A particle in a polyiamond of 21 triangles

·· ▲A ▼B ▲C ▼D ··
▲E ▼F ▲G ▼H ▲I ▼J
▼K ▲L ▼M ▲N ▼O ▲P
·· ▼Q ▲R ▼S ▲T ▼U

These equilateral triangles of side 1 are joined along their common edges. Bound the lowest eigenvalue λ₁ of the continuum −∇² with hard walls. How fast do the bounds converge?

Bounds are rounded outwards (lower ones down, upper ones up), and the tabulated levels μ are rounded down. Gaps and errors come from the printed numbers.

The area is 21√3/4, so Faber–Krahn gives λ₁ ≥ 1.998. Along the three lattice directions, chord lengths ℓ are at most (4, 4, 3) in G, H and M; (4, 3, 3) in F, I, L, N, O, Q and S; (3, 3, 3) in E, K and R. Each chord costs at least π²/ℓ², |∇ψ|² is 2/3 of the three squared derivatives' sum, and no triangle, listed or not, has a smaller Σ1/ℓ² than the first, so λ₁ ≥ (2π²/3)(1/16 + 1/16 + 1/9) ≥ 1.553.

Crouzeix–Raviart functions are linear on each triangle and match only at edge midpoints. Their lowest level μ obeys μu = 16u − 4s, where s sums u over the other edges of an edge's two triangles. By Collatz–Wielandt, the largest s/u for any positive u on the 25 inner edges bounds μ from below:

edge | u | s | s/u ≤
AB | 20 | 38 + 32 = 70 | 3.500
AF | 38 | 20 + 38 + 72 = 130 | 3.422
BC | 32 | 20 + 27 + 62 = 109 | 3.407
CD | 27 | 32 + 62 = 94 | 3.482
CH | 62 | 32 + 27 + 85 + 73 = 217 | 3.500
EF | 38 | 38 + 22 + 72 = 132 | 3.474
EK | 22 | 38 + 38 = 76 | 3.455
FG | 72 | 38 + 38 + 85 + 91 = 252 | 3.500
GH | 85 | 62 + 72 + 91 + 73 = 298 | 3.506
GM | 91 | 72 + 85 + 73 + 88 = 318 | 3.495
HI | 73 | 62 + 85 + 41 + 68 = 256 | 3.507
IJ | 41 | 73 + 68 = 141 | 3.440
IO | 68 | 73 + 41 + 77 + 47 = 238 | 3.500
KL | 38 | 22 + 73 + 38 = 133 | 3.500
LM | 73 | 91 + 38 + 38 + 88 = 255 | 3.494
LQ | 38 | 38 + 73 + 21 = 132 | 3.474
MN | 88 | 91 + 73 + 77 + 67 = 308 | 3.500
NO | 77 | 68 + 88 + 67 + 47 = 270 | 3.507
NS | 67 | 88 + 77 + 35 + 34 = 234 | 3.493
OP | 47 | 68 + 77 + 18 = 163 | 3.469
PU | 18 | 47 + 15 = 62 | 3.445
QR | 21 | 38 + 35 = 73 | 3.477
RS | 35 | 67 + 21 + 34 = 122 | 3.486
ST | 34 | 67 + 35 + 15 = 117 | 3.442
TU | 15 | 18 + 34 = 52 | 3.467

So μ ≥ 16 − 4×256/73 = 144/73, from HI. Liu's bound 1/λ₁ ≤ 1/μ + (0.1893h)² allows for what such functions miss on triangles of side h. With h = 1 it gives λ₁ ≥ 1.842. From above, take a continuous piecewise linear ψ with these values on the lattice with h = 1/2, where dots lie on the wall:

         ·   ·   ·   ·   ·
       ·   5   5   3   ·
     ·   8  11   9   ·   ·   ·
   ·   8  15  16  11   4   ·
 ·   6  14  19  18  11   ·
   ·   9  16  19  16   8   ·
     ·   9  14  14  10   4   ·
       ·   6   8   7   4   ·
         ·   ·   ·   ·   ·

With Σψ² = 3817 and Σψψ′ = 9837 over neighbouring pairs, λ₁ ≤ 32(11451 − 9837)/(11451 + 9837) ≤ 2.427. On finer meshes, the same two methods give:

h | edges | μ | lower | upper | gap/upper | time
1/2 | 113 | 2.18662 | 2.1446 | 2.4189 | 11% | 7 ms
1/4 | 478 | 2.241873 | 2.23067 | 2.32107 | 3.9% | 10 ms
1/8 | 1964 | 2.262082 | 2.25922 | 2.29064 | 1.4% | 40 ms
1/16 | 7960 | 2.269695 | 2.26897 | 2.28051 | 0.51% | 0.3 s (also bounding λ₂ to λ₅)

Given λ₂ ≥ 4.97 from the last mesh, Lehmann–Goerisch with 1445 quartic functions narrows this to 2.274661 ≤ λ₁ ≤ 2.274703.

Against λ₁ ≈ 2.27468, halving h divides the lower bound's error by 2.96, 2.85 and 2.71 in turn, and the upper bound's by 3.11, 2.91 and 2.74. The widest corner is 300°, where ψ grows as r^(3/5), so the factor should tend to 2^(6/5) = 2.30 rather than 4.